24 + 4 unequal charges on the sphere S² with the logarithmic repulsion −ln r

28 classical particles lie on the unit sphere in ℝ³: 24 of kind A with charge q = 1 and 4 of kind B with charge q = 6. A pair at chord distance r has the energy qq′ times −ln r. Enclose the lowest total energy E₀.

Bounds are rounded outwards (lower ones down, upper ones up). Unless stated otherwise, gaps come from the printed bounds.

With t = x·y = 1 − r²/2, two unit charges have f(t) = −½ ln(2 − 2t). The zonal polynomials of S² are P₁ = t, P₂ = (3t² − 1)/2, P₃ = (5t³ − 3t)/2, P₄ = (35t⁴ − 30t² + 3)/8, … By the addition theorem, Σ_ij z_i z_j P_k(t_ij) ≥ 0 for any weights z.

First take z = q. Then any h = Σ c_k P_k ≤ f with c₁, c₂, … ≥ 0 gives E₀ ≥ [2304c₀ − 168h(1)]/2, as Σq = 48 and Σq² = 168. That is the Delsarte–Yudin problem for M = 96/7 ≈ 13.714 equal particles. If their low multipoles vanished, a particle's partners would have Σ t^j = M⟨t^j⟩ − 1, with the uniform average ⟨t^j⟩, that is −1, 3.5714, −1, 1.7429, −1, 0.9592, … The best h of degree m touches f at the nodes t of their Gauss or Radau rule, with weights w, and proves 84 Σ w f. The table uses the unrounded t and w.
m | t (w) | f(t) | lower bound
1 | −0.079 (12.71) | −0.3844 | −410.6
2 | −1 (3.11), 0.220 (9.61) | −0.6931, −0.2227 | −360.7
3 | −0.628 (6.06), 0.422 (6.65) | −0.5901, −0.07270 | −341.2
4 | −1 (1.26), −0.405 (6.01), 0.494 (5.45) | −0.6931, −0.5166, −0.006102 | −336.8
5 | −0.866 (2.41), −0.286 (5.27), 0.515 (5.04) | −0.6584, −0.4722, 0.01505 | −336.0

A single h touches f at the same t for all pairs, whatever their charges. Instead give pairs of the kinds a and b their own h_ab = c_ab + Σ G_k[a, b] P_k ≤ f. If the matrices G_k are positive semidefinite, each multipole term T_k = ½ Σ_ij q_i q_j G_k[a_i, a_j] P_k(t_ij) is nonnegative, and E is a constant plus Σ_pairs qq′(f − h_ab) + Σ T_k. A certificate of degree 4, checked in interval arithmetic, is
h_AA = −0.23024 + 0.6734 P₁ + 0.3008 P₂ + 0.1552 P₃ + 0.0648 P₄
h_AB = −0.24025 + 0.622 P₁ + 0.2332 P₂ + 0.084 P₃ + 0.0199 P₄
h_BB = −0.25895 + 0.5746 P₁ + 0.1808 P₂ + 0.0466 P₃ + 0.0062 P₄
The G_k pass an exact positivity test, with determinants 5.2×10⁻⁵, 2.4×10⁻⁶, 0.00018, 5.8×10⁻⁶. The constant is qq′c_ab for each pair, less ½q² Σ_k G_k[a, a] for each particle:
E₀ ≥ 276 × (−0.23024) + 576 × (−0.24025) + 216 × (−0.25895) − 12 × 1.1942 − 72 × 0.8082 = −330.38424.

Semidefinite programs give the best certificates. The middle columns are the dual optimum's nearest shell with at least 0.05 partners, as t (partners), and are uncertified.
degree | A around A | A around B | B around B | lower bound | seconds
1 | 0.033 (23) | −0.082 (24) | −0.211 (3) | −408.9 | 0.07
2 | 0.373 (18.58) | 0.207 (16.72) | 0.009 (2.67) | −357.9 | 0.1
4 | 0.712 (9.89) | 0.428 (10.45) | 0.14 (2.07) | −330.32 | 0.2
6 | 0.802 (6.35) | 0.493 (9.4) | 0.129 (1.83) | −325.72 | 0.3
9 | 0.851 (4.25) | 0.549 (7.19) | 0.153 (1.75) | −323.853 | 0.4
15 | 0.853 (3.8) | 0.564 (7.77) | 0.173 (0.92) | −323.7300 | 0.7
24 | 0.853 (3.66) | 0.564 (8.28) | 0.174 (0.62) | −323.7288 | 1.3

The best of 800 numerical descents (point group C2) has its nearest pairs in these ranges (up to four in a row).
pairs | t (partners) | energy of all such pairs
A around A | 0.88 to 0.78 (3.83), 0.67 to 0.32 (4.75), 0.21 to −0.13 (4.33), −0.22 to −0.98 (10.08) | −57.5294
A around B | 0.6 to 0.54 (7.5), 0.28 to 0.27 (1), 0.2 to 0.07 (4.5), −0.03 (0.5) | −170.7309
B around B | 0.18 (1), −0.32 to −0.34 (1.5), −0.96 (0.5) | −95.3747
So −323.7288 ≤ E₀ ≤ −323.6350. Relative to the correlation energy (the 117.4 saved over random positions), the gap is 11% with a single h of degree 5, and with matrices 73% at degree 1, 29% at 2, 5.7% at 4, 1.8% at 6, 0.19% at 9, 0.081% at 15 and 0.080% at 24.

From unrounded values, the last gap comes from f − h on AA pairs (30%), f − h on AB pairs (18%), T₁₀ (11%), T₈ (9%) and other terms, each no larger (32% in all). In the degree-24 certificate, the top eigenvectors of G₁, G₂, …, times the charges, weight a B 5.36, 4.19, 2.7, 1.14, −0.22, −1.15, −1.46, −1.13 times as much as an A, against the charge ratio 6.